When do the charges 3 and −5 bind the state (1,0,0)?

An electron in ℝ³ has H = −½Δ − 3/r_A + 5/r_B in atomic units, with A and B fixed R apart. In ξ = (r_A+r_B)/R and η = (r_B−r_A)/R, that state has axial angular momentum m = 0, one node in ξ and no node in η. We enclose the critical distance R* beyond which its energy E is negative.

Bounds are rounded outwards (lower ones down, upper ones up). Gaps and percentages come from the printed bounds, and the last table's shares are rounded down.

Far apart it is A's n = 2 parabolic state with n₁ = 1 and n₂ = 0, and E ≈ −9/8 + 5/R − 5/R², whose first two terms cancel at R = 40/9. By scaling, a level once bound stays so as R grows. At zero energy, 2r_Ar_B·H splits into X = −∂(ξ²−1)∂ + 2Rξ and Y = −∂(1−η²)∂ − 8Rη. The state is bound exactly when X's second eigenvalue α and Y's lowest β have α + β < 0.
Put κ² = 4R and x = κ(ξ−1). Expand in Laguerre functions, f = e^(−x/2) Σ cₖLₖ(x). X is the diagonal κ(2k+1) + κ²/2 + ¼, plus D†D with D = x d/dx + ½. D†D is a sum of squares, Σ ¼[k·cₖ₋₁ − (k+1)cₖ₊₁]². On series Σ (2l+1)uₗPₗ(η) of Legendre polynomials, Y has the form Σ [(2l+1)(l²+l−8R)uₗ² + 8R(l+1)(uₗ−uₗ₊₁)²]. Dropping squares lowers every eigenvalue, setting coefficients to zero raises it, and the negative pivots of Gaussian elimination count a form's negative eigenvalues. Forms are shown rounded, but their pivots come from the exact ones.

Take κ = 3.4, so R = 2.89, and drop the squares that reach k ≥ 4 or l ≥ 6. X − 17 leaves a tail ≥ 19.6 and
−7.57c₀² − 0.77c₁² + 6.03c₂² + 12.83c₃² + 0.25c₁² + 0.25(c₀ − 2c₂)² + 0.25(2c₁ − 3c₃)²,
with the pivots −7.32 (c₀), 0.480 (c₁), 7.06 (c₂), 10.4 (c₃), so α ≥ 17. Y + 17 leaves a tail ≥ 35.8 and this matrix:
l | diagonal | to l+1 | pivot
0 | 17 | −23.12 | 17.0
1 | 57 | −46.24 | 25.6
2 | 115 | −69.36 | 31.3
3 | 203 | −92.48 | 49.5
4 | 333 | −115.6 | 160
5 | 378.3 | – | 295
With no negative pivot, β ≥ −17, so R* ≥ 2.89.

Take κ = 3.6, so R = 3.24, and zero the coefficients with k ≥ 4 or l ≥ 6. X − 19 leaves the form
−8.67c₀² − 1.47c₁² + 5.73c₂² + 12.93c₃² + 0.25c₁² + 0.25(c₀ − 2c₂)² + 0.25(2c₁ − 3c₃)² + 0.25(3c₂)² + 0.25(4c₃)²,
with the pivots −8.42 (c₀), −0.220 (c₁), 9.01 (c₂), 29.4 (c₃), so α < 19. Y + 19 leaves this matrix:
l | diagonal | to l+1 | pivot
0 | 19 | −25.92 | 19.0
1 | 63 | −51.84 | 27.6
2 | 125 | −77.76 | 27.8
3 | 217 | −103.7 | −0.734
4 | 351 | −129.6 | 14999
5 | 539 | – | 538
With one negative pivot, β < −19, so R* < 3.24.

With R tuned, longer cuts close in on R*:
Laguerre terms | Legendre terms | R* ≥ | R* < | gap/R* | time
3 | 2 | 1.58 | 7.02 | 178% | 8 ms
3 | 4 | 2.58 | 3.17 | 19% | 8 ms
4 | 6 | 3.049 | 3.062 | 0.42% | 9 ms
6 | 8 | 3.06007 | 3.06042 | 0.011% | 10 ms
9 | 8 | 3.060348 | 3.060367 | 0.00062% | 20 ms
13 | 8 | 3.0603611 | 3.0603643 | 0.00010% | 20 ms
13 | 10 | 3.06036387 | 3.06036395 | 2.6×10⁻⁶% | 20 ms
The estimate 40/9 was 45% too large.

Past 3.06, separation at E < 0 encloses the energy:
R | E | share of −9/8, at least | large-R series
3.4 | [−0.0679, −0.0678] | 6.0% | −0.0869
4 | [−0.175, −0.174] | 15% | −0.188
4.9 | [−0.305, −0.304] | 27% | −0.313
6.1 | [−0.435, −0.434] | 38% | −0.440
9.2 | [−0.639, −0.638] | 56% | −0.641
15 | [−0.814, −0.813] | 72% | −0.814